Ground-state conditions on ⟨X⟩ for the transverse-field Ising ferromagnet on a five-coordinated tetragonal net, J = (−0.5, −0.2, −1), h = 0.8

Spins 1/2 with Pauli matrices X, Y, Z sit on an infinite five-coordinated tetragonal net. Its 3D cell has eight sites (A1 to A8), and A2(0,0,1) is A2 shifted by (0,0,1) cells. Each cell's 20 bonds form three symmetry classes:
class 1, J₁ = −0.5: A1–A5, A2–A7, A3–A8, A4–A6 (making dimers)
class 2, J₂ = −0.2: A1–A2, A1–A2(0,0,1), A3–A4, A3–A4(0,0,−1), A5–A7, A5–A7(0,0,1), A6–A8, A6–A8(0,0,1) (making chains)
class 3, J₃ = −1: A1–A4(0,−1,−1), A1–A6, A2–A3, A2–A8(−1,0,0), A3–A7(0,1,1), A4–A5(1,1,0), A5–A6(−1,0,0), A7–A8(−1,−1,0) (making chains)
H = Σ J ZᵢZⱼ − h Σ Xᵢ counts each bond once, with h = 0.8. Bound x, the mean of ⟨X⟩ over the sites, from both sides, for every periodic state that has the least energy per site, e.

Bounds and ranges are rounded outwards (lower ends down, upper ends up). Widths and percentages come from the printed numbers.

Let z₁, z₂, z₃ be the means of ⟨ZZ⟩ over each class and x that of ⟨X⟩ over the sites. Then e = −0.25 z₁ − 0.2 z₂ − z₃ − 0.8 x. A ground state is stationary, ⟨[H, O]⟩ = 0 for any local O. It is also stable, ⟨P†[H, P]⟩ ≥ 0, as no local operator P can lower its energy (Bratteli–Kishimoto–Robinson). Both conditions are linear in the state, so they survive averaging over symmetries.

Call A1 site 0 and its neighbours A5, A2, A2(0,0,1), A6, A4(0,−1,−1) sites 1 to 5. Then
  [H, Z₀]/2i = 0.8 Y₀
  [H, Y₀]/2i = −0.8 Z₀ + 0.5 X₀Z₁ + 0.2 X₀Z₂ + 0.2 X₀Z₃ + X₀Z₄ + X₀Z₅
For P = aZ₀ + ibY₀, stability reads a²(0.8 x) + 2ab(0.8) + b²(0.8 x + 0.5 z₁ + 0.4 z₂ + 2z₃) ≥ 0 for all real a and b. So x > 0 and, since |⟨ZZ⟩| ≤ 1, the determinant gives 0.8 x² + 2.9 x ≥ 0.8. That alone proves x ≥ 0.257.
Stationarity of Y₀Z₁, with equivalent strings merged, is
  0.5 x + 0.8 ⟨Y₀Y₁⟩ − 0.8 z₁ + 0.2 ⟨X₀Z₁Z₂⟩ + 0.2 ⟨X₀Z₁Z₃⟩ + ⟨X₀Z₁Z₄⟩ + ⟨X₀Z₁Z₅⟩ = 0.

Any state bounds e from above. These repeat a unit along the given cell vectors, perhaps with commuting or disjoint gates on top, so that interval arithmetic can evaluate them on the infinite lattice.
optimized unit | repeated by | e ≤
eight unentangled spins | (1,0,0) (0,1,0) (0,0,1) | −1.5603
eight spins with 20 commuting gates exp(−iθSᶻSᶻ), one a bond, in local axes | (1,0,0) (0,1,0) (0,0,1) | −1.5611
two 12-site clusters | (1,0,0) (1,−1,−3) (0,1,0) | −1.5610
two 12-site clusters joined by three 4-site gates | (1,1,0) (1,0,−2) (1,−1,−1) | −1.5611

The matrix ⟨P†Q⟩ over any list of operators is positive semidefinite in every state. A ground state averaged over symmetries keeps its energy, so entries can be equated under translations and 8 point operations, and many vanish or coincide by spin symmetries and time reversal. Optimizing over the remaining entries, or moments, is a semidefinite program, whose dual certificate is verified in interval arithmetic. The list is centred on A1, with 1 included, and reach is the sum of an operator's sites' distances from the centre, in bonds. This positivity uses X, Y, Z to reach 2 (72); H's own bond strings to reach 1 (5); other Pauli strings on bonds to reach 1 (40). Stability uses X, Y, Z to reach 1 (18); bond strings to reach 1 (45). The equations come from those short products O of two listed operators whose commutator needs no new moment. Each row minimizes and maximizes x, and also e where no trial energy is assumed.
row | constraints | moments | equations | x | width, of the possible 2 | e | seconds for x
1 | positivity, and e at most the unentangled state's | 727 | 0 | 0.239 to 0.336 | 4.9% | ≥ −1.5634 | 0.8
2 | positivity, and e at most the best trial state's | 727 | 0 | 0.246 to 0.329 | 4.2% | ≥ −1.5634 | 0.9
3 | positivity and stationarity, with no trial state | 727 | 23 | −0.823 to 0.823 | 82% | −1.5633 to 1.4033 | 0.7
4 | row 3, and stability for P on one site | 727 | 23 | 0.275 to 0.823 | 27% | −1.5633 to −0.8201 | 0.9
5 | row 3, and stability for sums of one-site operators | 727 | 23 | 0.276 to 0.816 | 27% | −1.5633 to −0.9030 | 0.8
6 | row 5, with bond strings in those sums | 1125 | 83 | 0.280 to 0.805 | 26% | −1.5627 to −0.9994 | 3
7 | row 6 without stationarity | 1125 | 0 | 0.279 to 0.816 | 27% | −1.5628 to −0.9810 | 2
8 | row 6, and e at most the best trial state's | 1125 | 83 | 0.280 to 0.293 | 0.65% | ≥ −1.5627 | 3
9 | row 8 with longer lists | 3201 | 125 | 0.280 to 0.288 | 0.40% | ≥ −1.5621 | 48

Row 9 takes X, Y, Z to reach 3 (198); H's own bond strings to reach 4 (33) for positivity. The trial energy alone (row 2) leaves a window of 0.083, stability and stationarity alone (row 6) leave 0.525, and together (row 8) they leave 0.013. With no wavefunction at all, the conditions prove e ≤ −0.9994, which is weaker than even the unentangled state.

The rows' certificates aren't printed. Row 9 gives the best lower bound on e, and a trial state the best upper one. So −1.5621 ≤ e ≤ −1.5611. Quantum Monte Carlo on 768 sites at temperature 1/10 gives an uncertified −1.5609 ± 0.0003, which is 0.0002 above the upper bound, but within its error of it.
The result is 0.280 ≤ x ≤ 0.288, from row 9. The unentangled state has 0.276, which is ruled out, and the best trial state has 0.280. Row 8 also bounds other symmetry-averaged means:
mean | proved range
z₁ | 0.911 to 0.922
z₂ | 0.906 to 0.922
z₃ | 0.916 to 0.923
ZZ on A1–A7 (2 steps apart) | 0.906 to 0.922
ZZ on A1–A3 (2 steps apart) | 0.906 to 0.922
ZZ on A1–A4(0,−1,0) (3 steps apart) | 0.905 to 0.924

At other fields, row 6 needs no trial state to give:
h | x | e | width of e's range, relative to its lower end
0.2 | 0.069 to 0.662 | −1.4570 to −0.4202 | 71%
0.4 | 0.138 to 0.714 | −1.4778 to −0.6100 | 59%
0.6 | 0.208 to 0.762 | −1.5129 to −0.8049 | 47%
1 | 0.352 to 0.841 | −1.6276 to −1.1900 | 27%
1.2 | 0.427 to 0.870 | −1.7081 to −1.3787 | 19%
1.6 | 0.581 to 0.911 | −1.9184 to −1.7538 | 8.6%